The saturation field of the spin-(1, 3/2) Heisenberg chain with three-site exchange

Each cell n ∈ ℤ has spins aₙ and bₙ of lengths 1 and 3/2 (ħ = 1), and

H = H₀ − h Sᶻ_total, with H₀ = Σₙ [aₙ·bₙ + bₙ·aₙ₊₁ − 0.25 ({aₙ·bₙ, bₙ·aₙ₊₁} + {bₙ·aₙ₊₁, aₙ₊₁·bₙ₊₁})],

where braces are an anticommutator. Bracket h_sat, the least h at which the polarized state is a ground state.

Bounds, and their ratios to the one-magnon threshold h₁, are rounded outwards (lower ones down, upper ones up). Those ratios and the excesses come from the printed numbers.

The polarized state has ⟨H₀⟩ = 2 × 3/2 − 2 × 0.25 × 9/2 = 0.75 per cell. A magnon (one spin lowered by a step) of momentum k costs an eigenvalue of h + T, where the Hermitian matrix T has

T_aa = 0.375 − 0.75 cos k, T_bb = 0.5 − 0.75 cos k, T_ab = 0.0625√6 (1 + e^(−ik)).

With u = cos k, det(h + T) = h² − 1.5uh + 0.875h + 0.5625u² − (45/64)u + 9/64. This is h(h − 0.625) at k = 0 and (h + 1.25)(h + 1.125) at k = π. Over all k, the largest root in h occurs at k = 0. Below it a magnon lowers the energy, so h_sat ≥ h₁ = 0.625, where det(h + T) = 0.5625(u − 1)(u − 23/12).

N magnons that change H₀ by E prove h_sat ≥ −E/N. A site named twice is lowered twice. On Bloch sums of the magnon pairs a₁a₁, a₁b₁, a₁a₂ and b₁a₂ with momentum 0, H₀ changes by [[−1.5, 0.4375√6, −0.75, 0.4375√6], [0.4375√6, 0.125, 0.3125√6, −1.625], [−0.75, 0.3125√6, −0.375, 0.3125√6], [0.4375√6, −1.625, 0.3125√6, 0.125]], with lowest level at most −3.5474, so h_sat ≥ 1.7737, above h₁. Each row below limits the span from the first magnon to the last, in sites ordered a₁, b₁, a₂, …, which cramps the larger N.

N | greatest span | states | momentum | mean span | h_sat ≥ | above h₁?
2 | 48 | 98 | 0 | 0.9 | 2.1459 | yes
3 | 24 | 649 | 0 | 1.9 | 2.6970 | yes
4 | 12 | 884 | 0 | 2.9 | 2.9669 | yes
5 | 8 | 856 | 0 | 4.1 | 3.1295 | yes
6 | 6 | 605 | 0 | 4.6 | 3.2251 | yes

The six magnons favour a₁a₁a₂a₂a₃a₃ (22%), a₁a₁a₂a₂b₂a₃ (4.7%) and a₁b₁a₂a₂a₃a₃ (4.7%), with the rest spread over other configurations. A matrix-product state of bond dimension 16 has ⟨H₀⟩ ≤ −7.18071 and ⟨Sᶻ⟩ ≥ 0.49999 per cell, which gives h_sat ≥ (0.75 + 7.18071)/(2.5 − 0.49999) ≥ 3.9653.

From above, H is the sum of the translates of

K = (1/2) (a₁·b₁ + a₂·b₂) + b₁·a₂ − (1/4) ({a₁·b₁, b₁·a₂} + {b₁·a₂, a₂·b₂}) − h[(1/2) (aᶻ₁ + aᶻ₂ + bᶻ₁ + bᶻ₂)],

whose polarized state lies below all its states with 1, 2, 3 and 4 magnons beyond h ≈ 0.750, 3.965, 4.831 and 4.347 respectively (no larger number needs more than the highest of these), so h_sat ≤ 4.831. Longer runs of sites, and added terms that cancel between translates, give these upper bounds:

best cluster tried of each length | equal shares | best terms added | excess over 3.9653 | time
a₁…b₂ | 4.831 | 4.149 | 4.6% | 0.1 s
a₁…a₃ | 4.318 | 4.017 | 1.3% | 0.4 s
a₁…b₃ | 4.490 | 4.011 | 1.2% | 6 s

So 3.9653 ≤ h_sat ≤ 4.011, which is 6.3 to 6.5 times h₁. The lower bound comes from the matrix-product state, and the upper from the row a₁…b₃, by separate certificates that are not printed.